Bound states of a network with five attractive vertices and three leads

The wires are AB, AC, BD, BE, CF, DJ, EH, EL, FG, FI, GK, HJ, IK, IL, JM, KM, KN of length 1. Half-infinite leads start at A, B and N. A continuous ψ has the energy ∫ψ′² + Σαψ(vertex)², with α = −1 at L and M; α = −1/2 at C, G and K; α = 0 at B, I and J; α = 1 at A, E, H and N; α = 2 at F; α = 3 at D. Count the levels λ = −κ² below the continuum, and bound them.

Bounds on λ and κ are rounded outwards (lower ones down, upper ones up), and for the supersolution κ coth κℓ is rounded down and κ/sinh κℓ up. Percentages and factors come from the printed bounds, and are rounded up.

For given vertex values, named after the vertices, the least energy is approached with ψ linear on the wires and nearly constant on the leads:

3A² + 3B² + 3C²/2 + 5D² + 4E² + 5F² + 3G²/2 + 3H² + 3I² + 3J² + 7K²/2 + L² + M² + 2N² − 2AB − 2AC − 2BD − 2BE − 2CF − 2DJ − 2EH − 2EL − 2FG − 2FI − 2GK − 2HJ − 2IK − 2IL − 2JM − 2KM − 2KN
= 2(N − K/2)² + 3(A − B/3 − C/3)² + (7/6)(C − 2B/7 − 6F/7)² + 5(D − B/5 − J/5)² + (3/2)(G − 2F/3 − 2K/3)² + 3(H − E/3 − J/3)² + (L − E − I)² + (M − J − K)² + (83/35)(B − 35E/83 − 10F/83 − 7J/83)² + (559/249)(E − 30F/559 − 249I/559 − 8J/43)² + (5761/1677)(F − 1767I/5761 − 78J/5761 − 1118K/5761)² + (7094/5761)(I − 577J/3547 − 6939K/7094)² + (4749/3547)(J − 4274K/4749)² − (10055/9498)K².

With one negative square, there is exactly one negative level.

Cutting every wire at its midpoint lowers all levels, and forcing ψ = 0 at a vertex's neighbours raises the lowest. Either way, each attractive vertex is left at the centre of a star, whose κ solves one equation.

vertex | cut star | pinned star
C, G | κ[2 tanh(κ/2)] = 1/2, κ ≤ 0.723 | unbound: Σ1/ℓ = 2 ≥ 1/2
K | κ[4 tanh(κ/2)] = 1/2, κ ≤ 0.506 | unbound: Σ1/ℓ = 4 ≥ 1/2
L, M | κ[2 tanh(κ/2)] = 1, κ ≤ 1.044 | unbound: Σ1/ℓ = 2 ≥ 1

So λ₁ ≥ −1.09. No pinned star binds, though the network does.

For given vertex values, the least energy plus κ²∫ψ² is a quadratic form. Its matrix Q has the diagonal α + κ×(leads) + Σκ coth κℓ and the off-diagonals −κ/sinh κℓ. At κ = 0.32, (κ coth κℓ, κ/sinh κℓ) is (1.033, 0.984) for ℓ = 1. Rounded down and applied to (12, 15, 24, 12, 27, 26, 57, 23, 52, 43, 64, 73, 100, 27), Q gives

A: 3.386×12 − 0.984×(15 + 24) = 2.256
B: 3.419×15 − 0.984×(12 + 12 + 27) = 1.101
C: 1.566×24 − 0.984×(12 + 26) = 0.192
D: 5.066×12 − 0.984×(15 + 43) = 3.72
E: 4.099×27 − 0.984×(15 + 23 + 73) = 1.449
F: 5.099×26 − 0.984×(24 + 57 + 52) = 1.702
G: 1.566×57 − 0.984×(26 + 64) = 0.702
H: 3.066×23 − 0.984×(27 + 43) = 1.638
I: 3.099×52 − 0.984×(26 + 64 + 73) = 0.756
J: 3.099×43 − 0.984×(12 + 23 + 100) = 0.417
K: 3.632×64 − 0.984×(57 + 52 + 100 + 27) = 0.224
L: 1.066×73 − 0.984×(27 + 52) = 0.082
M: 1.066×100 − 0.984×(43 + 64) = 1.312
N: 2.353×27 − 0.984×64 = 0.555

Such a positive vector with no negative row (a supersolution) makes Q positive semidefinite, so λ₁ ≥ −0.1024. In general Q has one negative pivot for each level below −κ². Take the pivots from A to N.

At κ = 0.294 they are 3.35, 3.09, 1.24, 4.74, 3.74, 4.30, 1.33, 2.80, 2.82, 2.52, 2.41, 0.350, 0.139, 0.0016, and at 0.293 the negative one is N's −0.028, so −0.08644 ≤ λ₁ ≤ −0.08584.

Against that upper bound, κ² of the deepest cut star overstates the binding energy by at most a factor of 13, and the supersolution, with κ set just above the numerical ground state's, overstates it by at most 20%.

With R the inverse of the zero-energy form's matrix, changing one α by −1/Rᵥᵥ makes that form singular, and a level passes through zero.

vertex | α | Rᵥᵥ | the count becomes
A | 1 | 0.4801 | 2 for α < about −1.08
B | 0 | 0.4010 | 2 for α < about −2.49
C | −1/2 | 0.8933 | 2 for α < about −1.62
D | 3 | 0.1977 | 2 for α < about −2.06
E | 1 | 0.2106 | 2 for α < about −3.75
F | 2 | 0.08354 | 2 for α < about −9.97
G | −1/2 | −0.1788 | 0 for α ≥ about 5.09
H | 1 | 0.26634 | 2 for α < about −2.75
I | 0 | −0.3627 | 0 for α ≥ about 2.76
J | 0 | −0.01820 | 0 for α ≥ about 54.9
K | −1/2 | −0.9446 | 0 for α ≥ about 0.559
L | −1 | 0.1790 | 2 for α < about −6.59
M | −1 | −1.663 | 0 for α ≥ about −0.399
N | 1 | 0.2638 | 2 for α < about −2.79